Error bounds on the occupation of π₇ in 2,2′-bifuran

2,2′-Bifuran, C₈H₆O₂, has the SMILES c1coc(-c2ccco2)c1, whose order numbers its heavy atoms. It is held planar, with these (y, z) in Å and their images under (y, z) → (−y, −z): C1 (0.68, 2.88), C2 (−0.68, 2.78), O3 (−1.06, 1.47), C4 (0.08, 0.71), C6 (−1.18, −1.54). Hydrogens lie on the outer bisectors, with C–H = 1.09 Å. Ĥ is the Coulomb Hamiltonian of 8 of its 12 valence π electrons (62 electrons in all are frozen) in 8 orbitals: π₃² π₄² π₅² π₆² of Hartree–Fock (RHF) in 6-31G, and the 4 virtual π combinations closest to the STO-3G space. Its rounded integrals define a finite-basis problem, not the continuum one. Energies are in mEh, with totals counted from E(RHF) = −455.899 Eh. The Fock levels are π₃ −410 (18% each on C10 and C6), π₄ −401 (20% each on C1 and C7), π₅ −376 (19% each on C1 and C7), π₆ −275 (17% each on C2 and C8), π₇ 165 (16% each on C10 and C6), π₈ 276 (20% each on C2 and C8), π₉ 322 (22% each on C1 and C7) and π₁₀ 391 (23% each on C4 and C5). Percentages are uncertified weights of orbitals on atoms and, below, of vectors in excitations i → a of the RHF determinant (only the largest are listed).

ψ is the lowest of 900 ¹Ag states (in C₂h), and A is the occupation of π₇, the number of electrons in that orbital. Operators are projected on these states. Atomic orbitals are the valence STO-3G functions, projected on all valence π orbitals, inactive ones included, and Löwdin-orthogonalized. Enclose ⟨A⟩ in ψ from the means E, a and standard deviations σ, Δ of Ĥ, A in trial states φ: the normalized Møller–Plesset wavefunctions through a given order. A sharp floor under the second level may be used. Bounds are rounded outwards. Widths are taken from the printed bounds; other table entries, intermediate steps and diagnostics use unrounded values.

As an exception, ratios quoted in the text come from the printed numbers. Bounds on sin θ are rounded up, and the worst-case cos θ down.

The one-electron matrix of A has the rounded eigenvalues 0 (×7), 1. Filling the unrounded ones from either end with 4 pairs gives A₋ = 0 ≤ A ≤ A₊ = 2. The determinant is an eigenstate of A, with Δ = 0, and its σ² = 257² is 7.1% π₃ π₆ → π₇ π₁₀, 6.4% π₅ π₆ → π₇ π₈ and 6.1% π₄ π₅ → π₈ π₉. The second ¹Ag level (22% π₅ → π₇), rounded down, is β = 190. A verified Cholesky factorization of Ĥ − β plus a rank-one term proves that only ψ lies below it (this step needs the whole matrix, and is not timed below).

Write ψ = φ cos θ + χ sin θ, with χ ⊥ φ. Any admixture of levels above β adds to the spread of φ's energy, so (Temple, Eckart) tan θ ≤ σ/(β − E), which for order 1 is 109.1/(190 + 68.7): at worst, sin θ = 0.389 and cos θ = 0.9212. If B ⪰ 0 has mean b in φ, Cauchy–Schwarz gives ⟨B⟩ ≥ ⟨ψ|B|φ⟩²/b ≥ (b cos θ − Δ sin θ)²/b for a positive bracket (Weinhold). Here a = 0.029 and Δ = 0.2078. For B = A the bracket is 0.029×0.9212 − 0.2078×0.389 = −0.054, which adds nothing to A₋. For B = 2 − A the bracket is 1.971×0.9212 − 0.2078×0.389 = 1.735, so ⟨A⟩ ≤ 2 − 1.735²/1.971 ≈ 0.48.

The same steps for each trial state, with the milliseconds taken to find it, give:
φ | dimension | ms | E | σ | a | Δ | sin θ ≤ | lower | upper
RHF | 1 | <0.1 | 0.0 | 257 | 0.000 | 0 | 0.804 | A₋ | 1.30
order 1 | 81 | 1 | −68.7 | 109 | 0.029 | 0.208 | 0.389 | A₋ | 0.48
order 2 | 611 | 2 | −81.1 | 59.7 | 0.056 | 0.284 | 0.216 | A₋ | 0.27
order 3 | 891 | 3 | −84.6 | 33.9 | 0.073 | 0.322 | 0.123 | 0.01 | 0.18
order 4 | 900 | 4 | −85.6 | 19.3 | 0.083 | 0.342 | 0.0698 | 0.042 | 0.140
order 6 | 900 | 6 | −86.0 | 6.02 | 0.092 | 0.358 | 0.0219 | 0.076 | 0.109
order 8 | 900 | 8 | −86.0 | 1.78 | 0.0936 | 0.363 | 0.00645 | 0.0890 | 0.0984

The width at order 8 is 10% of 0.0942, the distance from RHF's 0 to the uncertified true 0.0942.

Diagonalization (uncertified) gives E₀ = −86.00 and ⟨A⟩ = 0.09420, and locates the slack. For some of the trial states, the table compares the bound on sin θ that an exact E₀ would allow with the true value, and then shows what the error χ is made of and how much it changes ⟨A⟩:
φ | E − E₀ | Eckart's √((E − E₀)/(β − E₀)) | true sin θ | χ | cosine of χ and (A − a)φ | linear term, sin 2θ ⟨χ, Aφ⟩ | ⟨A⟩ − a
order 1 | 17 | 0.26 | 0.17 | 76% doubles | 0.58 | 0.040 | 0.065
order 2 | 4.9 | 0.14 | 0.089 | 61% doubles | 0.60 | 0.030 | 0.038
order 3 | 1.4 | 0.073 | 0.048 | 51% doubles | 0.60 | 0.018 | 0.021
order 4 | 0.43 | 0.040 | 0.025 | 43% doubles | 0.58 | 0.010 | 0.011
order 6 | 0.038 | 0.012 | 0.0075 | 36% quadruples | 0.48 | 0.0026 | 0.0026

At order 2, the bound on sin θ is 2.4 times the truth: it allows for an error only 276 above E₀, while the root-mean-square excitation is 675.

With order 8's sin θ ≤ 0.00645, other observables are bounded too:
observable | range | RHF | a | Δ | lower | upper
π population of O3, the number of electrons in its atomic orbital, averaged over its C₂h images | [1.199, 2] | 1.7389 | 1.7449 | 0.177 | 1.7425 | 1.7472
spatial extent, Σr² over the 8 active electrons, about the centre of nuclear charge (in a₀²) | [91, 257] | 178.15 | 177.74 | 15.4 | 177.53 | 177.94